Stretching zero-point energy of 3-fluoropropyne

Consider the 6 bonds of 3-fluoropropyne (SMILES C#CCF), leaving out all other motion: 1 is C–F (1.380 Å, a = 2.05 Å⁻¹); 2 is C–C (1.462 Å, a = 1.81 Å⁻¹); 3 is C–C (1.210 Å, a = 1.88 Å⁻¹); 4 and 5 are C–H (1.105 Å, a = 1.96 Å⁻¹); 6 is C–H (1.074 Å, a = 1.87 Å⁻¹). With Δrᵢ a bond's extension and aᵢ its Morse parameter, let xᵢ = aᵢΔrᵢ ∈ ℝ, pᵢ = −i∂/∂xᵢ and yᵢ = 1 − exp(−xᵢ). Wilson's kinetic matrix and B3LYP/def2-SVP force constants, rounded and without couplings under 0.4%, give symmetric matrices g and f. In cm⁻¹, H = p·gp + y·fy, with

p·gp = 9.63p₁² + 9.2p₂² + 9.93p₃² + 69.7(p₄² + p₅²) + 63.4p₆² − 3.9p₁p₂ − 3.6(p₁p₄ + p₁p₅) − 9.6p₂p₃ − 3.4(p₂p₄ + p₂p₅) − 9.9p₃p₆ − 3.3p₄p₅,
y·fy = 34600y₁² + 41700y₂² + 123000y₃² + 33700(y₄² + y₅²) + 46200y₆² + 8200y₁y₂ + 2900(y₁y₄ + y₁y₅) + 1200y₂y₃ + 2000(y₂y₄ + y₂y₅) − 1300y₃y₆ + 720y₄y₅.

Bound its lowest eigenvalue E. All claims are about this model, not about experiment.

Bounds, including any figure marked "at least", are rounded outwards (lower ones down, upper ones up); within lower bounds, ε and d·η/2 are rounded up, and the bonds' energies down. The percentages below come from the printed numbers.

Uncoupled, each bond would be a Morse oscillator with energy √(gᵢᵢfᵢᵢ) − gᵢᵢ/4, in all 574.826 + 617.087 + 1102.683 + 2·1515.184 + 1695.606 = 7020.570. Since |2gᵢⱼpᵢpⱼ| ≤ ε(gᵢᵢpᵢ² + gⱼⱼpⱼ²) for ε = |gᵢⱼ|/√(gᵢᵢgⱼⱼ), and likewise for f, paying for the cross terms leaves the shares (0.652, 0.153, 0.299, 0.838, 0.838, 0.802) of the gᵢᵢ and (0.806, 0.829, 0.982, 0.919, 0.919, 0.991) of the fᵢᵢ. So E ≥ 416.87 + 220.23 + 598.1 + 2·1330.36 + 1513.06 = 5408.98, and with one quantum in bond 2 the next level is at least 5847.35.

Completing a square with any vector field F(x) gives p·gp ≥ div F − F·g⁻¹F. Take F = N(y − η) for a matrix N with diagonal d, so that div F = Σdᵢ(1 − yᵢ), and put η = f⁻¹d/2. What remains is a quadratic form, and

E ≥ tr N − d·η/2 whenever f − Nᵀg⁻¹N ⪰ 0.

For N = diag(467.3, 294.9, 635.1, 1451.2, 1451.2, 1529) that matrix has the pivots 10100, 27800, 54100, 2600, 2020, 2.54, and E ≥ 5828.7 − 45.47. The choice N = √(gf) makes the matrix vanish. Its trace is half the sum of the harmonic frequencies 950.7, 1168.1, 2243.1, 3038.6, 3084.7, 3475.3, which before their rounding is at least 6980.17. It has d = (564.88, 570.12, 1076.60, 1531.04, 1531.04, 1706.50) and η = (0.00570, 0.00515, 0.00445, 0.0221, 0.0221, 0.0185), whose unrounded values give d·η/2 ≤ 55.10.

From above, take the product of exp(−bᵢ(1 − mᵢ)xᵢ + bᵢyᵢ), with b = (59.94, 67.32, 111.3, 21.99, 21.99, 26.99) and means ⟨y⟩ = m = (0.00581, 0.00573, 0.00456, 0.0221, 0.0221, 0.0186). Its energy is 3483.42 (kinetic) + 3483.53 (variances) + 55.79 (m·fm). Ritz's method multiplies it by polynomials in y. Each distance below is to the best opposite bound, 6925.07 or 6925.36, relative to the anharmonic correction 55.10.

method | bound | distance | time
N diagonal | ≥ 5783.23 | 2070% | 30 ms
N on bonds that meet (22 entries) | ≥ 6900.1 | 46% | 40 ms
N full (36 entries) | ≥ 6925.07 | 0.53% | 20 ms
degree 0 (1 function) | ≤ 7022.8 | 177% | 40 ms
degree 2 (28 functions) | ≤ 6932.1 | 13% | 40 ms
degree 4 (210 functions) | ≤ 6925.87 | 1.5% | 60 ms
degree 6 (924 functions) | ≤ 6925.40 | 0.60% | 90 ms
degree 8 (3003 functions) | ≤ 6925.36 | 0.53% | 100 ms

Temple's inequality cannot start, since 5847.35 is 1080 below the trial energy. So 6925.07 ≤ E ≤ 6925.36 for 3-fluoropropyne, and the uncoupled value is too high by at least 95.

Forcing some entries of N to zero, and maximizing its trace again, shows what the 5 kinds of pair with the largest |NᵢⱼNⱼᵢ| are worth; the loss is the fall in the lower bound. Couplings are relative to the geometric mean of the diagonal, and the correlation of the y's is the Ritz state's.

pairs | bonds | in g | in f | correlation | loss
(2,3) | C–C, C–C | −0.502 | 0.008 | −0.268 | 420
(3,6) | C–C, C–H | −0.197 | −0.009 | −0.095 | 260
(1,2) | C–F, C–C | −0.207 | 0.108 | −0.167 | 58
(1,4) (1,5) | C–F, C–H | −0.069 | 0.042 | −0.049 | 38
(2,6) | C–C, C–H | 0 | 0 | −0.013 | 5.9

For other masses, recalculate the full N, and the Ritz value at degree 8 with b and m adapted to the new g. A deuteron on bond 4 makes g₄₄ = 37.6 and 6523.23 ≤ E ≤ 6523.52. A deuteron on bond 6 makes g₆₆ = 34.18 and 6467.67 ≤ E ≤ 6467.98. In this model deuterium therefore prefers bond 6 (C–H), by at least 55 cm⁻¹.

Gaps and ratios use the printed bounds unless stated. Intermediate decimals and uncertified values are each rounded from full precision. The final lower bound is that of the full N, kept to eight decimals.